One- and two-photon Jaynes–Cummings model: third level of a sector

A doublet (σz = ±1, σ₊ = σ₋† = |↑⟩⟨↓|) couples to an untruncated oscillator a. In units of a's quantum,
H = a†a + 1.5σz + 0.4(a²σ₊ + a†²σ₋) + 0.8(aσ₊ + a†σ₋).
Enclose the third-lowest eigenvalue E among the states that H connects to |1,↓⟩ (one quantum).

Bounds are rounded outwards (lower ones down, upper ones up). Gaps come from the printed numbers.

a²σ₊ annihilates |1,↓⟩, and aσ₊ and a†²σ₋ alternately generate |1,↓⟩, |0,↑⟩, |2,↓⟩, |1,↑⟩, |3,↓⟩, …. In this chain d(n) = ⟨n|H|n⟩ and β(n) = ⟨n−1|H|n⟩², counting sites from 0.
|j+1,↓⟩: d(2j) = (j+1) − 1.5 = j − 0.5, β(2j) = 0.16j(j+1).
|j,↑⟩: d(2j+1) = j + 1.5, β(2j+1) = 0.64(j+1).
Thus d = −0.5, 1.5, 0.5, 2.5, 1.5, 3.5, 2.5, 4.5, … and β = 0, 0.64, 0.32, 1.28, 0.96, 1.92, 1.92, 2.56, ….

For any weight q > 0, a link can lower the energy by at most qψ(n)² + (β/q)ψ(n−1)², by a completed square. So H ≥ diag R, with R(n) = d(n) − q(n) − β(n+1)/q(n+1) and q(0) = 0. For the tail, q(2j) = 0.5(j+1) and q(2j+1) = 0.64(j+1) give, for n ≥ 1,
R(2j) = j − 0.5 − 0.5(j+1) − 1 = 0.5j − 2,
R(2j+1) = j + 1.5 − 0.64(j+1) − 0.32(j+1) = 0.04j + 0.54.
Beyond site 12, R(n) ≥ R(13) = 0.78 ≥ x = 0.329, so there the pivots of H − x, eliminated inwards by p(n) = d(n) − x − β(n+1)/p(n+1), are at least q(n). From q(13) = 4.48, rounding down:
p(12): 5.171 − 4.48/4.48 → 4.171
p(11): 6.171 − 6.72/4.171 → 4.559
p(10): 4.171 − 3.84/4.559 → 3.328
p(9): 5.171 − 4.8/3.328 → 3.728
p(8): 3.171 − 3.2/3.728 → 2.312
p(7): 4.171 − 3.2/2.312 → 2.786
p(6): 2.171 − 2.56/2.786 → 1.252
p(5): 3.171 − 1.92/1.252 → 1.637
p(4): 1.171 − 1.92/1.637 → −0.002
p(3): 2.171 + 0.96/0.002 → 482.171
p(2): 0.171 − 1.28/482.171 → 0.168
p(1): 1.171 − 0.32/0.168 → −0.734
p(0): −0.829 + 0.64/0.734 → 0.042
With two negative pivots, Sylvester's law of inertia allows at most two levels below x, so E ≥ 0.329.

Cutting the chain after site 12 can only raise each level (Ritz). At x = 0.331, rounding up:
p(12): 5.169 → 5.169
p(11): 6.169 − 6.72/5.169 → 4.869
p(10): 4.169 − 3.84/4.869 → 3.381
p(9): 5.169 − 4.8/3.381 → 3.75
p(8): 3.169 − 3.2/3.75 → 2.316
p(7): 4.169 − 3.2/2.316 → 2.788
p(6): 2.169 − 2.56/2.788 → 1.251
p(5): 3.169 − 1.92/1.251 → 1.635
p(4): 1.169 − 1.92/1.635 → −0.005
p(3): 2.169 + 0.96/0.005 → 194.169
p(2): 0.169 − 1.28/194.169 → 0.163
p(1): 1.169 − 0.32/0.163 → −0.794
p(0): −0.831 + 0.64/0.794 → −0.024
Three are negative, so E < 0.331.

Likewise, with more digits and enough sites to converge, for levels 1 to 4:
level | uncoupled | lower | upper
1 | −0.5 | −0.8269 | −0.8268
2 | 0.5 | −0.2579 | −0.2578
3 | 1.5 | 0.3299 | 0.3300
4 | 1.5 | 0.9257 | 0.9258
Levels 1 and 2 stay at least 0.568 apart.

Levels 2 to 4 have the mean spacing D ≈ 0.592. Each row is a separate certificate, whose pivots keep more digits than the worked ones.
last site kept | lower (pivots) | upper (chain cut there) | gap/D | time
2 | −1.00 (tail) | 1.98 | 5.0 | 5 ms
4 | −0.50 (tail) | 1.13 | 2.8 | 4 ms
7 | 0.00 (tail) | 0.40 | 0.68 | 3 ms
10 | 0.3291 | 0.3326 | 0.0059 | 5 ms
14 | 0.329986 | 0.329998 | 2.0e-5 | 4 ms
18 | 0.329989359 | 0.329989372 | 2.2e-8 | 6 ms
(tail): set by the least R further out.

The uncertified eigenvector's largest weights are 25% on |3,↓⟩, 22% on |4,↓⟩ and 19% on |2,↓⟩, with ⟨a†a⟩ ≈ 2.88 and ⟨σz⟩ ≈ −0.444.